Bosons with frustrated hopping on the pyrochlore lattice at filling 1/2

Each site of the infinite pyrochlore lattice (corner-sharing tetrahedra) holds any number of bosons, n = b†b. A site has 6 neighbours.
H = Σ_⟨ij⟩ K_ij + Σ u_i, with K_ij = b_i†b_j + h.c. and u = 15n(n − 1).
Bound e, the lowest energy per site at mean density ⟨n⟩ = 1/2.

Bounds and percentage ranges are rounded outwards (lower ends down, upper ends up). Gaps and other percentages come from the printed numbers.

Anderson's bound writes H as a sum of overlapping cluster Hamiltonians h, each at least its lowest level. Single bonds need no chemical potential here. Each h conserves N = Σ n, so small N can be diagonalized (levels at or near the minimum are rounded down, to certified floors). For the tail of large N, h is bounded by a sum of one-site floors, since ±K_ij ≤ n_i + n_j.
A bond has h = K₁₂ + (1/6)(u₁ + u₂). On |0, 2⟩, |1, 1⟩, |2, 0⟩ it is [5, √2, 0; √2, 0, √2; 0, √2, 5]. For N = 0…2 the lowest levels are 0, −1.0001, −0.702. For whole n the floor is 2.5n² − 3.5n ≥ 3n − 4 on each end, so h ≥ 3N − 8, which is at least 1 from N = 3 on. So e ≥ 3 × (−1.0001) ≥ −3.001.

Trial states bound e from above. The best Gutzwiller product of one-site states that was found has probabilities P(0), P(1), … ≈ 0.501, 0.498, 0.001, <0.001, … with |⟨b⟩| = 0.53; its phases are optimized over a 4-site cell. From its unrounded amplitudes, on-site energy 0.035 and hopping −0.569 give e ≤ −0.534. Products of clusters of 2 sites, holding 1/6 of the bonds, give −0.590. Those of 3 sites, holding 1/3 of the bonds, give −0.603. Those of 4 sites, holding 1/2 of the bonds, give −0.620.

In the table, a cluster's bonds first have equal weights within a class, each with its share of its ends. Then each u, n and bond gets its own weight. The chemical potential is optimized for every entry. Sectors up to the listed N are certified one by one. A 4-clique is four mutually bonded sites. Gaps from the reweighted bounds to −0.620 are relative to T = 0.653, the size of the hopping energy in the cluster product.
clusters | sites | N ≤ | states in the largest sector | e ≥ (equal) | e ≥ (reweighted) | gap | seconds
bonds | 2 | 24 | 25 | −3.001 | −3.001 | 365% | 0.1
pairs of adjacent bonds | 3 | 5 | 21 | −2.372 | −2.371 | 268% | 0.1
triangles | 3 | 5 | 21 | −1.090 | −1.090 | 72% | 0.05
4-cliques | 4 | 6 | 84 | −1.001 | −1.001 | 58% | 0.07

At the optimum the 4-site cluster has N = 2, and P(n) ≈ 0.500, 0.500, <0.001, …, against 0.501, 0.498, 0.001, <0.001, … in the cluster product. Thus −1.001 ≤ e ≤ −0.620, and the Gutzwiller bound is too high by 13% to 72% of T.

With the hopping scaled by s, using reweighted 4-cliques:
s | e ≥ | Gutzwiller e ≤ | its largest |⟨b⟩|
1/4 | −0.251 | −0.127 | 0.51
1/2 | −0.501 | −0.258 | 0.52
3/4 | −0.751 | −0.394 | 0.53
5/4 | −1.251 | −0.678 | 0.54
3/2 | −1.501 | −0.827 | 0.55
2 | −2.001 | −1.138 | 0.57
As e is concave in s, the true hopping energy at s = 1 is at least (−2.001 + 0.62)/1 = −1.381 and at most (−0.62 + 0.251)/0.75 = −0.492.